Ternary alloy on the honeycomb lattice: how to share the energy among clusters

The infinite honeycomb lattice consists of the integer points (x, y) with x − y not divisible by 3, with metric R² = x² + xy + y². Each site holds an atom X, Y or Z. An X or Y has the energy −μ, and a pair of them has V, labelled by its symmetry class and species. Z has no energy.

class | R² | example | pairs per site
1 | 1 | (1,0) to (0,1) | 3/2

Bound the ground-state energy per site, E₀, for (V₁_XX, V₁_YY, V₁_XY, μ_X, μ_Y) = (5, 2, 1, 1, 4), (3, 1, 3, 4, 2) and (6, 4, −3, 6, 1).

With θ and P the fractions of sites and of ordered pairs that hold those species, the energy per site is E = (3/2)V₁_XX P₁_XX + (3/2)V₁_YY P₁_YY + 3V₁_XY P₁_XY − μ_X θ_X − μ_Y θ_Y. If a cluster's energy ε averages to E over its symmetry images, then E₀ ≥ min ε. Equal shares divide each coefficient by the number of such terms in the cluster. Optimized shares, from a linear program, move weight between terms that are congruent under the lattice's symmetries. Consistent marginals also allow differences of congruent products that are not in H, which average to zero too. Every bound is checked exactly on all states. The clusters need not be nested, and a site's letter also stands for its value.

sites | cluster | terms in θ_X, θ_Y, P₁_XX, P₁_YY, P₁_XY | states up to symmetry
2 | a (1,0), b (0,1) | 2, 2, 1, 1, 2 | 6
4 | a (1,−1), b (1,0), c (2,0), d (0,1) | 4, 4, 3, 3, 6 | 30
6 | a (1,0), b (2,0), c (0,1), d (2,1), e (0,2), f (1,2) | 6, 6, 6, 6, 12 | 92

The 2-site cluster can be checked by hand. The table below lists its states up to symmetry, with their sums of the terms in θ_X, θ_Y, P₁_XX, P₁_YY, P₁_XY, and their energies.
For (5, 2, 1, 1, 4), equal shares for (θ_X, θ_Y, P₁_XX, P₁_YY, P₁_XY) are (−1/2, −2, 15/2, 3, 3/2), which gives ε₁ ≥ −2.
For (3, 1, 3, 4, 2), equal shares are (−2, −1, 9/2, 3/2, 9/2), which gives ε₂ ≥ −2.
For (6, 4, −3, 6, 1), equal shares are (−3, −1/2, 9, 6, −9/2), which gives ε₃ ≥ −8.

ab | sums of its terms | 2ε₁ | 2ε₂ | 2ε₃
ZZ | 0, 0, 0, 0, 0 | 0 | 0 | 0
ZX | 1, 0, 0, 0, 0 | −1 | −4 | −6
ZY | 0, 1, 0, 0, 0 | −4 | −2 | −1
XX | 2, 0, 1, 0, 0 | 13 | 1 | 6
XY | 1, 1, 0, 0, 1 | −2 | 3 | −16
YY | 0, 2, 0, 1, 0 | −2 | −1 | 10

For (5, 2, 1, 1, 4), take species Y where x − y ≡ 2 mod 3; otherwise species Z (2-site cell). Its moments (θ_X, θ_Y, P₁_XX, P₁_YY, P₁_XY) are (0, 1/2, 0, 0, 0), so E₀ ≤ −2. The table gives a lowest state of each cluster under equal shares, and its lower bounds. Gaps, in brackets, are relative to the ordering energy (a uniformly random configuration’s energy minus this one’s), −1/6 + 2 = 11/6. Consistent marginals gain nothing over optimized shares on these clusters. An entry “same” repeats the bound to its left.

sites | lowest state | equal | optimized
2 | ZY | −2 | same
4 | YZYY | −3 (55%) | −2
6 | ZYYZZY | −2 | same

So E₀ = −2. On 4 sites equal shares pick YZYY, which, averaged over the cluster's symmetries, gives ⟨bʸ⟩ = 0 but ⟨aʸ⟩ = 1 (aˣ is 1 if a holds X, and otherwise 0), although these are congruent.

For (3, 1, 3, 4, 2), take species X where x − y ≡ 1 mod 3; otherwise species Z (2-site cell). Its moments are (1/2, 0, 0, 0, 0), so E₀ ≤ −2. Gaps, in brackets, are relative to the ordering energy, −1/3 + 2 = 5/3. Consistent marginals gain nothing over optimized shares on these clusters.

sites | lowest state | equal | optimized
2 | ZX | −2 | same
4 | XZXX | −3 (60%) | −2
6 | ZXXZZX | −2 | same

So E₀ = −2. On 4 sites equal shares pick XZXX, which gives ⟨bˣ⟩ = 0 but ⟨aˣ⟩ = 1.

For (6, 4, −3, 6, 1), take species Y where x − y ≡ 2 mod 3; otherwise species X (2-site cell). Its moments are (1/2, 1/2, 0, 0, 1/2), so E₀ ≤ −8. Gaps, in brackets, are relative to the ordering energy, −5/3 + 8 = 19/3. Consistent marginals gain nothing over optimized shares on these clusters.

sites | lowest state | equal | optimized
2 | XY | −8 | same
4 | XYXX | −37/4 (20%) | −8
6 | XYYXXY | −8 | same

So E₀ = −8. On 4 sites equal shares pick XYXX, which gives ⟨aˣbʸ⟩ = 1 but ⟨aʸbˣ⟩ = 0.

The linear programs for the two largest clusters took 0.06 s on 4 sites and 0.05 s on 6 sites.